Proving the ground-state spin of a ring of 6 sites as a site energy varies

The six sites have one orbital each, and the six bonds are 1–2–3–4–5–6 and 1–6. The Hamiltonian is H = −t Σ hᵢⱼ + U Σ nᵢ↑nᵢ↓, where hᵢⱼ = Σσ (c†ᵢσ cⱼσ + h.c.) hops along a bond. Here t = 1 and U = 12, so energies are in units of t.

Let H(λ) be this Hamiltonian with the energy of sites 1, 2 and 3 lowered by λ. E(S) is the finite model's lowest energy with four electrons and total spin S. Which spin is lowest at each point of 1.5 ≤ λ ≤ 4?

Lower bounds are rounded down, intervals where the spin is proved are rounded inwards, and those that contain a crossing outwards. Percentages come from the printed intervals.

Values on a grid prove nothing in between, but each E is a minimum of functions linear in λ, and so is concave. It therefore lies above the chord through any two lower bounds, between their points, and below the straight line ⟨H(λ)⟩ of any one trial state, whose slope is that state's occupation of the shifted sites, with a minus sign. The lower bounds below come from verified Cholesky factorizations (the numbers of multiplets are 105 for S = 0 and 105 for S = 1; 0.1 s in all), and the lines from the lowest state at each point, rounded upwards.

λ | E(0) ≥ | line above E(0) | E(1) ≥ | line above E(1) | other spins ≥
1.5 | −7.2402 | −3.1939 − 2.6974λ | −7.3603 | −3.5897 − 2.5136λ | −6.6292
2.2 | −9.1733 | −2.9835 − 2.8134λ | −9.1938 | −3.2312 − 2.7102λ | −8.5632
2.42 | −9.7950 | −2.9282 − 2.8374λ | −9.7950 | −3.1308 − 2.7537λ | −9.1848
2.5 | −10.0223 | −2.9093 − 2.8451λ | −10.0159 | −3.0967 − 2.7676λ | −9.4121
3 | −11.4551 | −2.8036 − 2.8838λ | −11.4179 | −2.9121 − 2.8352λ | −10.8442
4 | −14.3647 | −2.643 − 2.9303λ | −14.2944 | −2.6621 − 2.908λ | −13.7507

The lines above E(0) from λ = 3 and 4 meet at λ ≈ 3.4537634, at a height of −12.7636. The nearest rival chord, under E(1), is at −12.7232 there and clears both ends too, so S = 0 on that whole interval. Between λ = 2.2 and 2.42, the chord under E(0) minus the line −3.2312 − 2.7102λ above E(1) goes from 0.02034 to −0.005116, which gives S = 1 from 2.2 up to 2.375. Between λ = 3 and 2.5, the chord under E(1) minus the line −2.8036 − 2.8838λ above E(0) goes from 0.0371 to −0.0028, which gives S = 0 from 3 down to 2.536. The points were chosen one at a time, each near the middle of a long stretch that was still open. Using every interval's chords and the lines from its two ends, they decide this much:

point added | proved | share of the range left open
1.5 and 4 | S = 1 on (1.5, 1.85); S = 0 on (3.56, 4) | 68%
3 | S = 1 on (1.5, 1.9); S = 0 on (2.8, 4) | 36%
2.5 | S = 1 on (1.5, 2.04); S = 0 on (2.47, 4) | 17%
2.2 | S = 1 on (1.5, 2.394); S = 0 on (2.442, 4) | 1.9%
2.42 | S = 1 on (1.5, 2.416); S = 0 on (2.424, 4) | 0.32%

The triplet and the singlet cross somewhere in 2.416 ≤ λ ≤ 2.424. At λ = 2.42 their lines' slopes are −2.7537 and −2.8374, so raising λ favours the singlet.